The hyperfine ground state of a donor with 33 nuclei

A spin 1/2, S₁, has H = Σ A S₁·I (model values, MHz) with 1 × ⁷⁵As (I = 3/2, A = 60), 4 × ²⁹Si (I = 1/2, A = 50), 4 × ²⁹Si (I = 1/2, A = 15), 6 × ²⁹Si (I = 1/2, A = 10), 6 × ²⁹Si (I = 1/2, A = 3) and 12 × ²⁹Si (I = 1/2, A = 2). Bound the lowest energy E₀.

Bounds are rounded outwards (lower ones down, upper ones up), term by term in the sums for δ. Errors come from the printed bounds.

E₀ is at least the sum of the minima of H's parts, and for spins a ≤ b a dot product lies between −a(b+1) and ab. Nucleus by nucleus, E₀ ≥ −60×(1/2)×(3/2 + 1) − 4×50×(1/2)×(1/2 + 1) − 4×15×(1/2)×(1/2 + 1) − 6×10×(1/2)×(1/2 + 1) − 6×3×(1/2)×(1/2 + 1) − 12×2×(1/2)×(1/2 + 1) = −346.5.

Call the groups' total spins S₂ to S₇. A star of bonds has no sign problem, so by Perron–Frobenius the ground state has each at its largest size, K = 3/2 for S₂, 4×1/2 = 2 for S₃, 4×1/2 = 2 for S₄, 6×1/2 = 3 for S₅, 6×1/2 = 3 for S₆ and 12×1/2 = 6 for S₇. Lieb–Mattis gives its total spin, S = |3/2 + 2 + 2 + 3 + 3 + 6 − 1/2| = 17. The collinear state gives E₀ ≤ −(1/2)×(60×3/2 + 50×2 + 15×2 + 10×3 + 3×3 + 2×6) = −135.5, and group by group E₀ ≥ −60×(1/2)×(3/2 + 1) − 50×(1/2)×(2 + 1) − 15×(1/2)×(2 + 1) − 10×(1/2)×(3 + 1) − 3×(1/2)×(3 + 1) − 2×(1/2)×(6 + 1) = −205.5.

Slice the couplings into nested layers, each with one coupling to a sum of spins S(…):
  10 S₁·S₂ ≥ −10×(1/2)×(3/2 + 1) = −12.5
  35 S₁·S(2,3) ≥ −35×(1/2)×(7/2 + 1) = −78.75
  5 S₁·S(2,3,4) ≥ −5×(1/2)×(11/2 + 1) = −16.25
  7 S₁·S(2,3,4,5) ≥ −7×(1/2)×(17/2 + 1) = −33.25
  S₁·S(2…6) ≥ −1×(1/2)×(23/2 + 1) = −6.25
  2 S₁·S(2…7) ≥ −2×(1/2)×(35/2 + 1) = −18.5
So E₀ ≥ −165.5.

For spin 1/2 and A > 0 the ground state has every group up and the central spin down, mixed with single flip-flops. Its energy is −ΣAK/2 − δ, where the secular equation reads δ = Σ A²K/(2ΣAK + 2δ − A). Here 2ΣAK = 542 and A²K = 60²×3/2 = 5400, 50²×2 = 5000, 15²×2 = 450, 10²×3 = 300, 3²×3 = 27, 2²×6 = 24. The right side falls with δ, so upper and lower bounds alternate, starting from half the largest A:
  δ ≤ 30 gives δ ≥ 5400/542 + 5000/552 + 450/587 + 300/592 + 27/599 + 24/600 ≥ 9.96 + 9.05 + 0.76 + 0.5 + 0.04 + 0.04 = 20.35
  δ ≥ 20.35 gives δ ≤ 5400/522.7 + 5000/532.7 + 450/567.7 + 300/572.7 + 27/579.7 + 24/580.7 ≤ 10.34 + 9.39 + 0.8 + 0.53 + 0.05 + 0.05 = 21.16
  δ ≤ 21.16 gives δ ≥ 5400/524.32 + 5000/534.32 + 450/569.32 + 300/574.32 + 27/581.32 + 24/582.32 ≥ 10.299 + 9.357 + 0.79 + 0.522 + 0.046 + 0.041 = 21.055
  δ ≥ 21.055 gives δ ≤ 5400/524.11 + 5000/534.11 + 450/569.11 + 300/574.11 + 27/581.11 + 24/582.11 ≤ 10.304 + 9.362 + 0.791 + 0.523 + 0.047 + 0.042 = 21.069
So E₀ ≥ −(542/4 + 21.069) = −156.569, and E₀ ≤ −156.555.

From above, couple spins of sizes a and b to c (a ⊗ b → c), step by step. In a coupled state Sᵢ acts as gᵢS(X) (projection theorem), with g = 1 at first. Joining X to Y adds the energy G times the product S(X)·S(Y), where G = Σ A gᵢgⱼ over the bonds between them:
  Align S(2,3) to 7/2: g = 3/7 for spin 3/2 and 4/7 for spin 2.
  Align S(4,5,6,7) to 14: g = 1/7 for spin 2, 3/14 for spin 3 and 3/7 for spin 6.
  S₁ with S(2,3), 1/2 ⊗ 7/2 → 3: product (12 − 0.75 − 15.75)/2 = −2.25, G = 60×(3/7) + 50×(4/7) = 380/7, energy −855/7; g scales by (0.75 − 2.25)/12 = −1/8 and 9/8.
  S(1,2,3) with S(4,5,6,7), 3 ⊗ 14 → 17: product (306 − 12 − 210)/2 = 42, G = 15×(−1/8)×(1/7) + 10×(−1/8)×(3/14) + 3×(−1/8)×(3/14) + 2×(−1/8)×(3/7) = −81/112, energy −30.375.
So E₀ ≤ −855/7 − 30.375 = −8541/56, with S = 17.

Diagonalizing 7 states certifies −156.5648 ≤ E₀ ≤ −156.5647 MHz. Measured from the upper end, and relative to the 21.0647 that it gains below the collinear state, the errors are 902% for nuclei, 232% for groups, 42% for layers, 0.020% for δ's lower bound on E₀ and 19% for the coupled state. At total Sᶻ = 17, ⟨Sᶻ⟩ ≈ −0.427 for S₁, 1.464 for S₂, 1.968 for S₃, 1.997 for S₄, 2.998 for S₅, 3.000 for S₆ and 6.000 for S₇.